A local energy with a node for a well between two plateaus

(a) A particle on the line has H = −d²/dx² + V with V = −4 tanh³x + 12 tanh²x + (1/2) tanh x (ħ²/2m = 1). E₀ < E₁ < … are its levels. Bound the excited level E₁.
(b) As in (a), with V = −4 tanh³x + 20 tanh²x + (1/2) tanh x.
(c) As in (a), with V = −4 tanh³x + 36 tanh²x + (1/2) tanh x.

Bounds are rounded outwards (lower ones down, upper ones up). Gaps and percentages come from the rounded numbers as printed.

(a) Put t = tanh x ∈ (−1, 1), so that t′ = 1 − t² and V = −4t³ + 12t² + t/2, which tends to 31/2 on the left and 17/2 on the right.

Let ξ = P exp(−∫W dx) have one node. States that vanish at ξ's node form a subspace of codimension one, on which Barta's argument works on each side, so E₁ ≥ inf U with U = Hξ/ξ = V + W′ − W² + (2WP′ − P″)/P. W is chosen to cancel the pole, and primes mean d/dx.

Take P = t − 1/6 and W = 11t/6 − 17/36. Then
  2WP′ − P″ = −17t³/3 + 17t²/18 + 17t/3 − 17/18 = (17/3 − 17t²/3)(t − 1/6)
  V + W′ − W² = −4t³ + 245t²/36 + 241t/108 + 2087/1296
  U = −4t³ + 41t²/36 + 241t/108 + 9431/1296
  U − 53/8 = −4t³ + 41t²/36 + 241t/108 + 845/1296 = (1 − t)[4(t + 103/288)² + 2447/20736] + 29/1296 ≥ 0
so E₁ ≥ 53/8 > 6.62.

Upper bound. The eigenvalues of H on any two-dimensional subspace, its Ritz values, lie above E₀ and E₁ in turn. Take φ = e^(x/2) (sech x)^(3/2) and the orthogonal χ = (t − 1/3)φ. Matrix elements are taken as (g, Hh) = ∫(g′h′ + Vgh). Averaging over the normalized φ², (n + 3)⟨tⁿ⁺¹⟩ = n⟨tⁿ⁻¹⟩ + ⟨tⁿ⟩, so ⟨t⟩ = 1/3, ⟨t²⟩ = 1/3, ⟨t³⟩ = 1/5, ⟨t⁴⟩ = 1/5 and ⟨t⁵⟩ = 1/7. Then
  (φ, Hφ) = ⟨−4t³ + 57t²/4 − t + 1/4⟩ = −4/5 + 19/4 − 1/3 + 1/4 = 58/15
  (φ, Hχ) = ⟨−4t⁴ + 205t³/12 − 25t²/4 − 11t/12 + 5/12⟩ = −4/5 + 41/12 − 25/12 − 11/36 + 5/12 = 29/45
  (χ, Hχ) = ⟨−4t⁵ + 251t⁴/12 − 233t³/18 − 13t²/6 + 31t/18 + 25/36⟩ = −4/7 + 251/60 − 233/90 − 13/18 + 31/54 + 25/36 = 1483/945
  ‖χ‖² = ⟨t² − 2t/3 + 1/9⟩ = 1/3 − 2/9 + 1/9 = 2/9
The Ritz values solve (E − 58/15)(E − 1483/210) = 841/450, so E₀ ≤ 153/28 − √((671/420)² + 841/450) < 3.37 and E₁ ≤ 153/28 + √((671/420)² + 841/450) < 7.57.

So 6.62 ≤ E₁ ≤ 7.57, a gap of 21% of the spacing E₁ − E₀ (4.55). Numerically (uncertified) E₁ ≈ 7.514. On the same scale the lower bound misses it by 20%, and the upper by 1.2%.

(b) Put t = tanh x ∈ (−1, 1), so that t′ = 1 − t² and V = −4t³ + 20t² + t/2, which tends to 47/2 on the left and 33/2 on the right.

Take P = t − 1/20 and W = 11t/4 − 3/16. Then
  2WP′ − P″ = −15t³/2 + 3t²/8 + 15t/2 − 3/8 = (15/2 − 15t²/2)(t − 1/20)
  V + W′ − W² = −4t³ + 155t²/16 + 49t/32 + 695/256
  U = −4t³ + 35t²/16 + 49t/32 + 2615/256
  U − 79/8 = −4t³ + 35t²/16 + 49t/32 + 87/256 = (t + 1/4)²(129/32 − 4t) + (5/32)(t − 3/4)² ≥ 0
so E₁ ≥ 79/8 > 9.87.

Upper bound. Take φ = e^(x/4) sech³x and the orthogonal χ = (t − 1/12)φ. Averaging over the normalized φ², (n + 6)⟨tⁿ⁺¹⟩ = n⟨tⁿ⁻¹⟩ + (1/2)⟨tⁿ⟩, so ⟨t⟩ = 1/12, ⟨t²⟩ = 25/168, ⟨t³⟩ = 27/896, ⟨t⁴⟩ = 827/16128 and ⟨t⁵⟩ = 943/64512. Then
  (φ, Hφ) = ⟨−4t³ + 29t² − t + 1/16⟩ = −27/224 + 725/168 − 1/12 + 1/16 = 935/224
  (φ, Hχ) = ⟨−4t⁴ + 97t³/3 − 11t²/3 − 137t/48 + 47/192⟩ = −827/4032 + 873/896 − 275/504 − 137/576 + 47/192 = 1859/8064
  (χ, Hχ) = ⟨−4t⁵ + 110t⁴/3 − 247t³/36 − 271t²/36 + 283t/288 + 2209/2304⟩ = −943/16128 + 45485/24192 − 741/3584 − 6775/6048 + 283/3456 + 2209/2304 = 148577/96768
  ‖χ‖² = ⟨t² − t/6 + 1/144⟩ = 25/168 − 1/72 + 1/144 = 143/1008
The Ritz values solve (E − 935/224)(E − 1039/96) = 24167/64512, so E₀ ≤ 5039/672 − √((1117/336)² + 24167/64512) < 4.12 and E₁ ≤ 5039/672 + √((1117/336)² + 24167/64512) < 10.88.

So 9.87 ≤ E₁ ≤ 10.88, a gap of 15% of the spacing E₁ − E₀ (6.87). Numerically (uncertified) E₁ ≈ 10.865. On the same scale the lower bound misses it by 14%, and the upper by 0.22%.

(c) Put t = tanh x ∈ (−1, 1), so that t′ = 1 − t² and V = −4t³ + 36t² + t/2, which tends to 79/2 on the left and 65/2 on the right.

Take P = t − 1/40 and W = 13t/3 − 2/15. Then
  2WP′ − P″ = −32t³/3 + 4t²/15 + 32t/3 − 4/15 = (32/3 − 32t²/3)(t − 1/40)
  V + W′ − W² = −4t³ + 116t²/9 + 149t/90 + 971/225
  U = −4t³ + 20t²/9 + 149t/90 + 3371/225
  U − 147/10 = −4t³ + 20t²/9 + 149t/90 + 127/450 = (t + 1/4)²(4087/1004 − 4t) + (1369/9036)(t − 317/740)² ≥ 0
so E₁ ≥ 147/10 = 14.7.

Upper bound. Take φ = (sech x)^(9/2) and the orthogonal χ = tφ. Averaging over the normalized φ², (n + 9)⟨tⁿ⁺¹⟩ = n⟨tⁿ⁻¹⟩, so ⟨t⟩ = 0, ⟨t²⟩ = 1/10, ⟨t³⟩ = 0, ⟨t⁴⟩ = 1/40 and ⟨t⁵⟩ = 0. Then
  (φ, Hφ) = ⟨−4t³ + 225t²/4 + t/2⟩ = 45/8
  (φ, Hχ) = ⟨−4t⁴ + 243t³/4 + t²/2 − 9t/2⟩ = −1/10 + 1/20 = −1/20
  (χ, Hχ) = ⟨−4t⁵ + 265t⁴/4 + t³/2 − 11t² + 1⟩ = 53/32 − 11/10 + 1 = 249/160
  ‖χ‖² = ⟨t²⟩ = 1/10
The Ritz values solve (E − 45/8)(E − 249/16) = 1/40, so E₀ ≤ 339/32 − √((159/32)² + 1/40) < 5.623 and E₁ ≤ 339/32 + √((159/32)² + 1/40) < 15.566.

So 14.700 ≤ E₁ ≤ 15.566, a gap of 8.7% of the spacing E₁ − E₀ (10.0). Numerically (uncertified) E₁ ≈ 15.5284. On the same scale the lower bound misses it by 8.3%, and the upper by 0.38%.